Rydberg blockade on a 27-site patch of the triangular lattice, at detuning Δ = 6

27 atoms sit on a triangular grid of spacing 1 (dots are empty):
   .   .   1   2   .
 3   4   5   6   7   .
   .   8   9  10  11
 .  12  13  14  15  16
   .  17  18  19  20
21  22  23  24  25   .
   .   .  26  27   .
A radius of 1.3 blockades 58 pairs. No such pair may be doubly excited. In units of half the Rabi frequency, H = −Σ σˣᵢ − Δk on the allowed configurations, where k counts excited atoms and Δ = 6. Bound the lowest energy E₀.

Bounds, including those on Hψ/ψ, ⟨k⟩ and the cliques' levels, are rounded outwards (lower ones down, upper ones up). Widths come from the printed bounds.

Keeping the blockade only inside the cliques {1,2,6}, {3,4}, {5,8,9}, {7,10,11}, {12,13,17}, {14,18,19}, {15,16,20}, {21,22}, {23,26}, {24,25,27} enlarges the space, which can only lower the energy. Each clique is then a superatom whose drive grows as √size, with lowest level −(6 + √(36 + 4×3))/2 > −6.465 and −(6 + √(36 + 4×2))/2 > −6.317, so E₀ ≥ −7×6.465 − 3×6.317 = −64.206.

Off-diagonal elements are ≤ 0, so E₀ ≥ min Hψ/ψ for any ψ > 0 (Barta). The N(k) configurations with k excitations leave at most F(k) atoms free to be excited. Take ψ = 2.2ᵏ. Then Hψ/ψ (last column) is lowest for an excited set that leaves the most free:
k | N | such a set | its free atoms | F | −k/2.2 − 6k − 2.2F ≥
0 | 1 | {} | {1…27} | 27 | −59.4
1 | 27 | {3} | {1,2,5…27} | 25 | −61.46
2 | 293 | {3,21} | {1,2,5…20,23…27} | 23 | −63.51
3 | 1666 | {1,3,21} | {7…20,23…27} | 19 | −61.17
4 | 5432 | {1,3,7,21} | {8,9,12…20,23…27} | 16 | −61.02
5 | 10,459 | {1,3,7,16,21} | {8,9,12,13,14,17,18,19,23…27} | 13 | −60.88
6 | 11,816 | {1,3,7,9,12,21} | {15,16,18,19,20,23…27} | 10 | −60.73
7 | 7529 | {1,3,7,9,12,16,21} | {18,19,23…27} | 7 | −60.59
8 | 2489 | {1,3,7,8,14,16,17,21} | {24,25,26,27} | 4 | −60.44
9 | 362 | {1,3,7,9,12,15,18,25,26} | {21,22} | 2 | −62.5
10 | 16 | {1,3,7,8,14,16,17,21,25,26} | {} | 0 | −64.55
So this ψ gives E₀ ≥ −64.55. From above, ψ = 13ᵏ weights the rows by N×169ᵏ, mostly k = 9 (11.7%) and k = 10 (87.8%). The unrounded weights give ⟨k⟩ ≥ 9.872, so E₀ ≤ −(6 + 2/13)⟨k⟩ ≤ −60.75.

Now let ψ be any function of k. Barta gives E₀ ≥ −63.21 if every ratio r(k) = ψ(k+1)/ψ(k) has F(k)r(k) ≤ 63.21 − 6k − k/r(k−1). Rounding each down:
  r(0) = 63.21/27 → 2.341
  r(1) = (63.21 − 6 − 1/2.341)/25 → 2.271
  r(2) = (63.21 − 12 − 2/2.271)/23 → 2.188
  r(3) = (63.21 − 18 − 3/2.188)/19 → 2.307
  r(4) = (63.21 − 24 − 4/2.307)/16 → 2.342
  r(5) = (63.21 − 30 − 5/2.342)/13 → 2.39
  r(6) = (63.21 − 36 − 6/2.39)/10 → 2.469
  r(7) = (63.21 − 42 − 7/2.469)/7 → 2.624
  r(8) = (63.21 − 48 − 8/2.624)/4 → 3.04
  r(9) = (63.21 − 54 − 9/3.04)/2 → 3.124
and finally 63.21 − 60 − 10/3.124 ≈ 0.0090 ≥ 0. This is a tridiagonal eigenproblem with squared off-diagonals (k+1)F(k) = 27, 50, 69, 76, 80, 78, 70, 56, 36, 20. Rayleigh's upper bound replaces F(k) by its mean (k+1)N(k+1)/N(k), giving 27, 2²×293/27 ≈ 43.4, 3²×1666/293 ≈ 51.2, 4²×5432/1666 ≈ 52.2, 5²×10459/5432 ≈ 48.1, 6²×11816/10459 ≈ 40.7, 7²×7529/11816 ≈ 31.2, 8²×2489/7529 ≈ 21.2, 9²×362/2489 ≈ 11.8, 10²×16/362 ≈ 4.42.

Barta's and Rayleigh's bounds, each optimized separately, with parameters counted after symmetry and widths relative to the 2.08679 that driving provably gains below −60:
  ψ(k), from the two tridiagonal eigenvalues (10 parameters): [−63.2040, −60.7687], 117%
  a factor per excited atom (16 parameters, 1 s): [−63.8367, −62.0867], 84%
  × a function of k (25 parameters, 0.9 s): [−62.6701, −62.0867], 28%
  × a factor per free atom (40 parameters, 5 s): [−62.1002, −62.0867], 0.65%
  × pair factors at distance 2 in the blockade graph (80 parameters, 54 s): [−62.08750, −62.08679], 0.034%
  eigenvector (all 40,090 configurations, 0.3 s): [−62.08680, −62.08679]

Eigenvectors also give E₀ ≥ −59.6709 at Δ = 5.75 and −64.5089 at 6.25. By concavity in Δ, the ground state's ⟨k⟩ lies between 4(62.08679 − 59.6709) = 9.66356 and 4(64.5089 − 62.08679) = 9.68844. So a measurement finds one of the 16 maximum independent sets with probability ≥ ⟨k⟩ − 9 ≥ 0.66356 (numerically 0.72).